A moment hierarchy for spins 1 on a sawtooth ring of 12 triangles

All 24 sites have spin s = 1. H = Σ J Sᵢ·Sⱼ over 36 bonds:
J = 1 on the path 1–2–…–24, 1–3, 1–23, 1–24, 3–5, 5–7, 7–9, 9–11, 11–13, 13–15, 15–17, 17–19, 19–21, 21–23
It has 2.8×10¹¹ states and 24 site symmetries. Enclose its ground-state energy E₀.

Bounds are rounded outwards (lower ones down, upper ones up). Gaps and percentages come from the printed bounds.

Luttinger–Tisza. As a matrix, J + diag(μ) ⪰ 0 for μ = 2 on {1,3,5,7,9,11,13,15,17,19,21,23} and 1 on {2,4,6,8,10,12,14,16,18,20,22,24}. Then H + ½Σ μSᵢ² is a sum of squares, and E₀ ≥ −½Σ μ s(s+1) = −½(12×2×2 + 12×1×2) ≥ −36.000. With s² instead, unentangled states have ⟨H⟩ ≥ −18.000.

Or split H into solvable pieces and their symmetry images, and add up the minima. S(A) sums the spins on the sites A:
  0.5 S(1,2,3)² ≥ 0 [12 images]
Subtract the squares' s(s+1) terms, 18×2 = 36. So E₀ ≥ −36.

Singlets on 1–2, 3–4, 5–6, 7–8, 9–10, 11–12, 13–14, 15–16, 17–18, 19–20, 21–22, 23–24 give E₀ ≤ −12×2 = −24.

Matrix-product states of spin 0 keeping 10, 30, 100 and 300 multiplets (10 s) certify E₀ ≤ −27.971, −28.072, −28.076 and −28.076. From below, minimize ⟨H⟩ over moments that obey ⟨O†O⟩ ≥ 0 for O in a growing span of operators, and two commutator conditions that any ground state meets. Quadratics are Sᵢ·Sⱼ, Sᵢ×Sⱼ and the symmetric traceless tensors SᵢᵃSⱼᵇ (also with i = j). Gaps are relative to the best trial energy, −28.076:
  the identity and the 24 spins, which is Luttinger–Tisza with the best μ (18 moments, <0.1 s): E₀ ≥ −36.000, gap 28%
  + quadratics on the 36 bonds (166 moments, 0.2 s): E₀ ≥ −29.962, gap 6.7%
  + quadratics on 84 pairs within distance 2 (519 moments, 0.5 s): E₀ ≥ −29.788, gap 6.1%
  + quadratics on all 276 pairs (1725 moments, 12 s): E₀ ≥ −29.608, gap 5.5%
  + ⟨[H, Sᵢ·Sⱼ×Sₖ]⟩ = 0 (1725 moments, 15 s): E₀ ≥ −29.526, gap 5.2%
  + ⟨[O†, [H, O]]⟩ ≥ 0 (1725 moments, 47 s): E₀ ≥ −29.123, gap 3.7%
  + Sᵢ(Sⱼ·Sₖ) and Sᵢ·Sⱼ×Sₖ on connected sites (3251 moments, 51 s): E₀ ≥ −28.384, gap 1.1%
So −1.1827 ≤ E₀/24 ≤ −1.1698. Entanglement gains at least −18 + 28.076 = 10.076, and the enclosure's width, 0.308, is 3.1% of that.

The quadratics gain 6.392 in reaching −29.608. That bound falls to −29.918 (5% of the gain lost) without Sᵢ·Sⱼ, falls to −33.791 (65% of the gain lost) without Sᵢ×Sⱼ and falls to −29.743 (2% of the gain lost) without the tensors.

Uncertified mean ⟨Sᵢ·Sⱼ⟩ in the last relaxation (trial state in brackets), for 192 of the 276 pairs:
  distance 1: −1.072 (−1.086) on 24 pairs like 1–2, −0.221 (−0.167) on 12 pairs like 1–3
  distance 2: 0.303 (0.318) on 24 pairs like 1–4, −0.113 (−0.142) on 12 pairs like 1–5, 0.173 (0.106) on 12 pairs like 2–4
  distance 3: 0.078 (0.086) on 24 pairs like 1–6, 0.027 (0.029) on 12 pairs like 1–7
  distance 4: −0.013 (−0.050) on 24 pairs like 1–8
  distance 5: 0.020 (−0.007) on 24 pairs like 1–10
  distance 6: 0.016 (0.009) on 24 pairs like 1–12
The pieces' gap of 28% arises as the trial state's unrounded correlations give 0.5 S(1,2,3)² ≈ 0.66 against 0.

With ⟨H⟩ at most the trial energy, quadratics and commutators certify that in any ground state ⟨Sᵢ·Sⱼ⟩, averaged over the 12 pairs like 1–3, is in [−0.807, 0.212], which leaves its sign open. Likewise S(S+1) ≤ 39.8, so the total spin is at most 5.